The mixture A₄B₄C in a one-dimensional trap, with contact forces

Four bosons A of mass 1, four bosons B of mass 1 and one particle C of mass 4 move in ℝ, each with p²/2m + ½mx² (ħ = ω = 1). A pair at distance r has V = 0.5δ(r) for AA, V = −0.75δ(r) for AB, V = 0.5δ(r) for AC, V = 0.5δ(r) for BB and V = 0.5δ(r) for BC. E is the ground-state energy.

Bounds, including those on the pairs' levels, are rounded outwards (lower ones down, upper ones up). The gap and percentages come from the printed numbers.

The total mass is 4 + 4 + 4 = 12. Post's identity makes H − 1/2 a sum of pair terms ½wp² + ½kr² + V, with k = mm′/12 and w = (m + m′)²/(12mm′). For gδ(r) the lowest level is η√(wk), where 2Γ(¾ − η/2)/Γ(¼ − η/2) = −γ and γ = g/(w³k)^¼.
pair | number | k | w | √(wk) | γ | η | level ≥
AA | 6 | 1/12 | 1/3 | 0.1667 | 2.121 | 1.0999 | 0.1833
AB | 16 | 1/12 | 1/3 | 0.16666667 | −3.181980515 | −5.03819960 | −0.8397
AC | 4 | 1/3 | 25/48 | 0.4167 | 1.0733 | 0.9116 | 0.3798
BB | 6 | 1/12 | 1/3 | 0.1667 | 2.121 | 1.0999 | 0.1833
BC | 4 | 1/3 | 25/48 | 0.4167 | 1.0733 | 0.9116 | 0.3798
So E ≥ 0.5 + 6 × 0.1833 − 16 × 0.8397 + 4 × 0.3798 + 6 × 0.1833 + 4 × 0.3798 = −7.6972.

The internal kinetic energy of A₄ and B₄ can be reshared, since any normalized mix of pᵢ − P/N, pⱼ − P′/N′ and two species' relative momentum is conjugate to r, with P and P′ their total momenta. A share s from N bosons of total mass M gives like pairs w = 4s/M, and n unlike pairs √w = Σ√(s(N − 1)²/Mn) + √((M + M′)²/12MM′n). A gives 0.086 (was 1/3) to AA, 0.876 (was 1/3) to AB and 0.038 (was 1/3) to AC; B gives 0.876 (was 1/3) to AB, 0.086 (was 1/3) to BB and 0.038 (was 1/3) to BC (60 ms to optimize).
pair | w, rounded down | √(wk) | γ | η | level ≥
AA | 0.086 × 1 ≥ 0.086000 | 0.08466 | 5.860 | 1.3229 | 0.1119
AB | [√(0.876 × 9/64) + √(0.876 × 9/64) + √(1/48)]² ≥ 0.71622 | 0.2443 | −1.79296 | −1.5379 | −0.3758
AC | [√(0.038 × 9/16) + √(1/12)]² ≥ 0.18911 | 0.2511 | 2.2946 | 1.1209 | 0.2814
BB | 0.086 × 1 ≥ 0.086000 | 0.08466 | 5.860 | 1.3229 | 0.1119
BC | [√(0.038 × 9/16) + √(1/12)]² ≥ 0.18911 | 0.2511 | 2.2946 | 1.1209 | 0.2814
Now E ≥ 0.5 + 6 × 0.1119 − 16 × 0.3758 + 4 × 0.2814 + 6 × 0.1119 + 4 × 0.2814 = −1.9188.

From above take exp(−½Σar²), with a = 0.027 for AA, 0.26 for AB, 0.13 for AC, 0.027 for BB and 0.13 for BC. A pair has ⟨r²⟩ = (1/2)R and ⟨δ⟩ = 1/√(πR), where R is its resistance in a network of conductances a. Modes within A have stiffness 4 × 0.027 + 4 × 0.26 + 1 × 0.13 = 1.278 and within B have stiffness 4 × 0.26 + 4 × 0.027 + 1 × 0.13 = 1.278. Energies are rounded up.
pair | R | (1/4)a(1/m + 1/m′) | (1/4)kR | ⟨V⟩ | all such pairs
AA | 2/1.278 ≈ 1.565 | 0.0135 | 0.0327 | 0.2255 | 1.6302
AB | (3/4)/1.278 + (3/4)/1.278 + 1/4.420 ≈ 1.400 | 0.1300 | 0.0292 | −0.3576 | −3.1744
AC | (3/4)/1.278 + 1/0.9822 ≈ 1.605 | 0.0407 | 0.1338 | 0.2227 | 1.5888
BB | 2/1.278 ≈ 1.565 | 0.0135 | 0.0327 | 0.2255 | 1.6302
BC | (3/4)/1.278 + 1/0.9822 ≈ 1.605 | 0.0407 | 0.1338 | 0.2227 | 1.5888
With the centre of mass, E ≤ 3.7636.

So −1.9188 ≤ E ≤ 3.7636. The gap 5.6824 is 56% of the trial state's Σ|⟨V⟩| = 10.2, and resharing closed 50% of Post's. Gaussians of the unrounded widths overshoot the reshared levels by totals of 0.9602 for AA, 2.8049 for AB, 0.4182 for AC, 0.9602 for BB and 0.4182 for BC, leaving 0.1207 for the trial state's extra kinetic energy and rounding. Attraction wins, as E is below the free 4.5.

Changing only AB gives:
V for AB | A's share to AB | Post | reshared | upper
0.75δ(r) | 0.45 | 8.944 | 9.003 | 11.950
−0.375δ(r) | 0.68 | 2.587 | 3.544 | 6.295
−1.5δ(r) | 0.979 | −48.246 | −19.775 | −4.052